Bounds from concavity in the spinless t–V model on the chain at n = 1/6

Spinless fermions move on an infinite one-dimensional lattice. The bonds are j–(j+1). Each site has two bonds.

  H = Σ_bonds [−t T_ij + V n_i n_j],

with T_ij = c†_i c_j + h.c. and n_i = c†_i c_i. Here t = 1 and V = 1. There are n = 1/6 fermions per site, and e is the ground-state energy per site. What do energy bounds at other values of V prove about w = ⟨∂H/∂V⟩ per site, in any ground state at V = 1?

Bounds on e and w are rounded outwards (lower ones down, upper ones up), and a tiny safety margin can shift even round values. Gaps come from the printed numbers.

Here w = ⟨n_i n_j⟩, averaged over equivalent terms. The ground state at V = 1 is a trial state at any other V, so e(V) ≤ e(1) + (V − 1)w. A lower bound at a larger V therefore limits w from below, and one at a smaller V from above.

Lower bounds come from Anderson's argument. In a symmetry-averaged state equivalent terms have equal means, so one cell of H − μ Σ n_i has the same mean as any cluster operator h with the same total coefficient for each type of term. That mean is at least the lowest level of h over all particle numbers. The coefficients are optimized on the sites 0 1 2 3 4 5, and then on 0 1 2 3 4 5 6 7 8 9 10 11 12, in 1 s a point. Upper bounds are from matrix-product states of bond dimension up to 56. The gap between the two is given relative to the energy that the upper bound gains over uncorrelated sites, filled at random.

At V = 1, with sites numbered from 1 as listed, the coefficients on six sites, at μ = −2, round to
  h = −0.47(T_12 + T_56)/2 − 0.33(T_23 + T_45)/2 − 0.2 T_34 + 0.4(n_1 n_2 + n_5 n_6)/2 + 0.4(n_2 n_3 + n_4 n_5)/2 + 0.2 n_3 n_4 + 0.47(n_1 + n_6)/2 + 0.8(n_2 + n_5)/2 + 0.73(n_3 + n_4)/2.
With 0, 1, 2, … fermions the lowest levels are about 0.000, 0.000, 0.06, 0.31, 0.96, 1.91, 3.00. The proved minimum gives e ≥ −0.0001 − 2 × 1/6 ≥ −0.3335. Keeping more decimals of the minimum gives −0.3334.

At V = 2, the coefficients on six sites, at μ = −1.67, round to
  h = −0.47(T_12 + T_56)/2 − 0.33(T_23 + T_45)/2 − 0.2 T_34 + 0.8(n_1 n_2 + n_5 n_6)/2 + 0.8(n_2 n_3 + n_4 n_5)/2 + 0.4 n_3 n_4 + 0.36(n_1 + n_6)/2 + 0.69(n_2 + n_5)/2 + 0.62(n_3 + n_4)/2.
The levels are about 0.00, −0.055, −0.050, 0.19, 0.99, 2.24, 3.67. The proved minimum gives e ≥ −0.0551 − 1.67 × 1/6 ≥ −0.3335. Keeping more decimals of the minimum gives −0.3334.

The table's other lower bounds, including all those on 13 sites, come from separate certificates that are not shown. Unless stated otherwise, what follows uses the better lower bound in each row.
V | lower bound, 6 sites | lower bound, 13 sites | upper bound | uncorrelated sites | gap
0 | −0.3334 | −0.3211 | – | – | –
0.25 | −0.3334 | −0.3207 | – | – | –
0.5 | −0.3334 | −0.3203 | −0.3172 | 0.0139 | 0.94%
0.75 | −0.3334 | −0.3199 | – | – | –
1 | −0.3334 | −0.3196 | −0.3165 | 0.0278 | 0.90%
1.5 | −0.3334 | −0.3192 | – | – | –
2 | −0.3334 | −0.3188 | −0.3154 | 0.0556 | 0.92%
3 | −0.3334 | −0.3183 | – | – | –
4 | −0.3334 | −0.3179 | – | – | –

The chords from V = 1 are:
  to 0: w ≤ (−0.3165 + 0.3211) ≤ 0.005
  to 0.25: w ≤ (−0.3165 + 0.3207)/0.75 ≤ 0.006
  to 0.5: w ≤ (−0.3165 + 0.3203)/0.5 ≤ 0.008
  to 0.75: w ≤ (−0.3165 + 0.3199)/0.25 ≤ 0.014
  to 1.5: w ≥ (−0.3192 + 0.3165)/0.5 ≥ −0.006
  to 2: w ≥ (−0.3188 + 0.3165) ≥ −0.003
  to 3: w ≥ (−0.3183 + 0.3165)/2 ≥ −0.001
  to 4: w ≥ (−0.3179 + 0.3165)/3 ≥ −0.001
So −0.001 ≤ w ≤ 0.005, from V = 4 and 0. The trial state has 0.001 (uncertified). With six sites the range is −0.006 to 0.017. The short chord to 1.5 is not the best, and over so small a step the gap 0.0031 amounts to 0.0062 in w.

At V = 0.5 the best chords go to 4 and 0: w ≥ (−0.3179 + 0.3172)/3.5 ≥ −0.001 and w ≤ (−0.3172 + 0.3211)/0.5 ≤ 0.008, against 0.002 in the trial state.
At V = 2 the best chords go to 4 and 0: w ≥ (−0.3179 + 0.3154)/2 ≥ −0.002 and w ≤ (−0.3154 + 0.3211)/2 ≤ 0.003, against 0.001 in the trial state.
These two ranges overlap, so they do not prove that w changes at all. Concavity also fills in the table: e(1.25) is at least the average of −0.3196 and −0.3192, so at least −0.3194, and at most −0.3165 + 0.25 × (0.005) ≤ −0.3152.